The mixture A₅B₅ in a three-dimensional trap, with Gaussian forces

Five bosons A of mass 1 and five bosons B of mass 1 move in ℝ³, each with p²/2m + ½mx² (ħ = ω = 1). A pair at distance r has V = 0 for AA, V = 0.4 exp(−r²/2.25) for AB and V = 0.2 exp(−r²/2.25) for BB. E is the ground-state energy.

Bounds, including those on the pairs' levels, are rounded outwards (lower ones down, upper ones up); a tiny safety margin can shift even round values. The gap and percentages come from the printed numbers.

The total mass is 5 + 5 = 10. Post's identity makes H − 3/2 a sum of pair terms ½wp² + ½kr² + V, with k = mm′/10 and w = (m + m′)²/(10mm′). Bazley's projection certifies their levels.
pair | number | k | w | √(wk) | first order | level ≥
AA | 10 | 1/10 | 2/5 | 0.2000 | 0.3000 + 0 | 0.2999
AB | 25 | 1/10 | 2/5 | 0.2000 | 0.3000 + 0.1541 | 0.4311
BB | 10 | 1/10 | 2/5 | 0.2000 | 0.3000 + 0.0770 | 0.3712
So E ≥ 1.5 + 10 × 0.2999 + 25 × 0.4311 + 10 × 0.3712 = 18.9885.

The internal kinetic energy of A₅ and B₅ can be reshared, since any normalized mix of pᵢ − P/N, pⱼ − P′/N′ and two species' relative momentum is conjugate to r, with P and P′ their total momenta. A share s from N bosons of total mass M gives like pairs w = 4s/M, and n unlike pairs √w = Σ√(s(N − 1)²/Mn) + √((M + M′)²/10MM′n). A gives 0.67 (was 1/2) to AA and 0.33 (was 1/2) to AB; B gives 0.4 (was 1/2) to AB and 0.6 (was 1/2) to BB (0.25 s to optimize).
pair | w, rounded down | √(wk) | first order | level ≥
AA | 0.67 × 4/5 ≥ 0.53600 | 0.2315 | 0.3473 + 0 | 0.3472
AB | [√(0.33 × 16/125) + √(0.4 × 16/125) + √(2/125)]² ≥ 0.31168 | 0.1765 | 0.2648 + 0.1678 | 0.4057
BB | 0.6 × 4/5 ≥ 0.48000 | 0.21909 | 0.3286 + 0.0721 | 0.3956
Now E ≥ 1.5 + 10 × 0.3472 + 25 × 0.4057 + 10 × 0.3956 = 19.0705.

From above take exp(−½Σar²), with a = 0.1 for AA, 0.068 for AB and 0.087 for BB. A pair has ⟨r²⟩ = (3/2)R and ⟨exp(−r²/2.25)⟩ = (1 + R/2.25)^(−3/2), where R is its resistance in a network of conductances a. Modes within A have stiffness 5 × 0.1 + 5 × 0.068 = 0.84 and within B have stiffness 5 × 0.068 + 5 × 0.087 = 0.775. Energies are rounded up.
pair | R | (3/4)a(1/m + 1/m′) | (3/4)kR | ⟨V⟩ | all such pairs
AA | 2/0.84 ≈ 2.381 | 0.15000 | 0.17858 | 0 | 3.28580
AB | (4/5)/0.84 + (4/5)/0.775 + 1/1.700 ≈ 2.57287 | 0.10200 | 0.19297 | 0.12747 | 10.56100
BB | 2/0.775 ≈ 2.5806 | 0.13050 | 0.19355 | 0.06358 | 3.87630
With the centre of mass, E ≤ 19.2231.

So 19.0705 ≤ E ≤ 19.2231. The gap 0.1526 is 4.0% of the trial state's Σ|⟨V⟩| = 3.82, and resharing closed 35% of Post's. Gaussians of the unrounded widths overshoot the reshared levels by totals of 0.0022 for AA, 0.1399 for AB and 0.0103 for BB, leaving 0.0002 for the trial state's extra kinetic energy and rounding.

Changing only AB gives:
V for AB | A's share to AB | Post | reshared | upper
−0.4 exp(−r²/2.25) | 0.65 | 11.311 | 11.639 | 11.704
0.2 exp(−r²/2.25) | 0.41 | 17.491 | 17.512 | 17.553
0.8 exp(−r²/2.25) | 0.28 | 21.243 | 21.402 | 22.180